Testing the pair occupations of five fermion modes

Let pᵢ = ⟨nᵢ⟩ and pᵢⱼ = ⟨nᵢnⱼ⟩, in percent. Does any state, with any mixture of particle numbers, have these values?
  (a) p₁ = 62, p₂ = 38, p₃ = 46, p₄ = 70, p₅ = 52, p₁₂ = 0, p₁₃ = 32, p₁₄ = 42, p₁₅ = 52, p₂₃ = 14, p₂₄ = 28, p₂₅ = 0, p₃₄ = 36, p₃₅ = 32, p₄₅ = 42
  (b) p₁ = 46, p₂ = 60, p₃ = 56, p₄ = 36, p₅ = 46, p₁₂ = 30, p₁₃ = 30, p₁₄ = 16, p₁₅ = 16, p₂₃ = 48, p₂₄ = 28, p₂₅ = 30, p₃₄ = 24, p₃₅ = 18, p₄₅ = 12
  (c) p₁ = 52, p₂ = 40, p₃ = 42, p₄ = 48, p₅ = 44, p₁₂ = 20, p₁₃ = 28, p₁₄ = 22, p₁₅ = 22, p₂₃ = 18, p₂₄ = 34, p₂₅ = 30, p₃₄ = 16, p₃₅ = 26, p₄₅ = 20
  (d) p₁ = 54, p₂ = 52, p₃ = 50, p₄ = 66, p₅ = 44, p₁₂ = 26, p₁₃ = 28, p₁₄ = 24, p₁₅ = 30, p₂₃ = 28, p₂₄ = 22, p₂₅ = 26, p₃₄ = 22, p₃₅ = 22, p₄₅ = 36

(a) A two-body density matrix must obey the N-representability conditions D, G and Q. Their diagonal parts say that a pair's four outcomes have nonnegative probabilities, pᵢⱼ, pᵢ − pᵢⱼ, pⱼ − pᵢⱼ and 100 − pᵢ − pⱼ + pᵢⱼ:
modes | both | first only | second only | neither
1 2 | 0 | 62 | 38 | 0
1 3 | 32 | 30 | 14 | 24
1 4 | 42 | 20 | 28 | 10
1 5 | 52 | 10 | 0 | 38
2 3 | 14 | 24 | 32 | 30
2 4 | 28 | 10 | 42 | 20
2 5 | 0 | 38 | 52 | 10
3 4 | 36 | 10 | 34 | 20
3 5 | 32 | 14 | 20 | 34
4 5 | 42 | 28 | 10 | 20
For three modes, the unknown ⟨nᵢnⱼnₖ⟩ cancels between opposite outcomes. All three agree with probability 100 − pᵢ − pⱼ − pₖ + pᵢⱼ + pᵢₖ + pⱼₖ (the T1 condition), and i alone differs with pᵢ − pᵢⱼ − pᵢₖ + pⱼₖ (T2):
modes | agree | each alone differs
1 2 3 | 0 | 44, 56, 0
1 2 4 | 0 | 48, 52, 0
1 2 5 | 0 | 10, 90, 0
1 3 4 | 32 | 24, 20, 24
1 3 5 | 56 | 10, 34, 0
1 4 5 | 52 | 10, 38, 0
2 3 4 | 24 | 32, 24, 20
2 3 5 | 10 | 56, 0, 34
2 4 5 | 10 | 52, 0, 38
3 4 5 | 42 | 20, 24, 14

All pass, and a mixture of occupations has these values: 10% 01000, 14% 01010, 14% 01110, 10% 10000, 20% 10011, 10% 10101, 22% 10111.

(b) For pairs:
modes | both | first only | second only | neither
1 2 | 30 | 16 | 30 | 24
1 3 | 30 | 16 | 26 | 28
1 4 | 16 | 30 | 20 | 34
1 5 | 16 | 30 | 30 | 24
2 3 | 48 | 12 | 8 | 32
2 4 | 28 | 32 | 8 | 32
2 5 | 30 | 30 | 16 | 24
3 4 | 24 | 32 | 12 | 32
3 5 | 18 | 38 | 28 | 16
4 5 | 12 | 24 | 34 | 30
For triples:
modes | agree | each alone differs
1 2 3 | 46 | 34, 12, 8
1 2 4 | 32 | 28, 18, 22
1 2 5 | 24 | 30, 16, 30
1 3 4 | 32 | 24, 18, 26
1 3 5 | 16 | 18, 24, 42
1 4 5 | 16 | 26, 24, 34
2 3 4 | 48 | 8, 12, 32
2 3 5 | 34 | 0, 20, 46
2 4 5 | 28 | 14, 26, 32
3 4 5 | 16 | 26, 18, 40

All pass, and a mixture of occupations has these values: 16% 00000, 8% 00110, 12% 01011, 18% 01101, 16% 10001, 14% 11100, 16% 11110.

(c) For pairs:
modes | both | first only | second only | neither
1 2 | 20 | 32 | 20 | 28
1 3 | 28 | 24 | 14 | 34
1 4 | 22 | 30 | 26 | 22
1 5 | 22 | 30 | 22 | 26
2 3 | 18 | 22 | 24 | 36
2 4 | 34 | 6 | 14 | 46
2 5 | 30 | 10 | 14 | 46
3 4 | 16 | 26 | 32 | 26
3 5 | 26 | 16 | 18 | 40
4 5 | 20 | 28 | 24 | 28
For triples:
modes | agree | each alone differs
1 2 3 | 32 | 22, 30, 16
1 2 4 | 36 | 44, 8, 12
1 2 5 | 36 | 40, 12, 12
1 3 4 | 24 | 18, 20, 38
1 3 5 | 38 | 28, 10, 24
1 4 5 | 20 | 28, 28, 24
2 3 4 | 38 | 4, 42, 16
2 3 5 | 48 | 18, 28, 6
2 4 5 | 52 | −4, 24, 28
3 4 5 | 28 | 20, 38, 14

The negative entry for modes 2, 4 and 5 rules them out. In another form, X = −n₂ + n₄ + n₅ is a whole number, so X(X − 1)/2 ≥ 0. As n² = n, its mean in percent would be
  p₂ − p₂₄ − p₂₅ + p₄₅ = 40 − 34 − 30 + 20 = −4,
so no state has these values.

(d) For pairs:
modes | both | first only | second only | neither
1 2 | 26 | 28 | 26 | 20
1 3 | 28 | 26 | 22 | 24
1 4 | 24 | 30 | 42 | 4
1 5 | 30 | 24 | 14 | 32
2 3 | 28 | 24 | 22 | 26
2 4 | 22 | 30 | 44 | 4
2 5 | 26 | 26 | 18 | 30
3 4 | 22 | 28 | 44 | 6
3 5 | 22 | 28 | 22 | 28
4 5 | 36 | 30 | 8 | 26
For triples:
modes | agree | each alone differs
1 2 3 | 26 | 28, 26, 20
1 2 4 | 0 | 26, 28, 46
1 2 5 | 32 | 24, 30, 14
1 3 4 | 4 | 24, 24, 48
1 3 5 | 32 | 18, 30, 20
1 4 5 | 26 | 36, 36, 2
2 3 4 | 4 | 24, 22, 50
2 3 5 | 30 | 20, 26, 24
2 4 5 | 22 | 40, 34, 4
3 4 5 | 20 | 42, 30, 8

All pass. But X = n₁ + n₂ + n₃ + 2n₄ − n₅ − 2 is a whole number, so X(X − 1)/2 ≥ 0. Its mean in percent would be
  300 − 2p₁ − 2p₂ − 2p₃ − 3p₄ + 3p₅ + p₁₂ + p₁₃ + 2p₁₄ − p₁₅ + p₂₃ + 2p₂₄ − p₂₅ + 2p₃₄ − p₃₅ − 2p₄₅ = 300 − 108 − 104 − 100 − 198 + 132 + 26 + 28 + 48 − 30 + 28 + 44 − 26 + 44 − 22 − 72 = −10,
so no state has these values.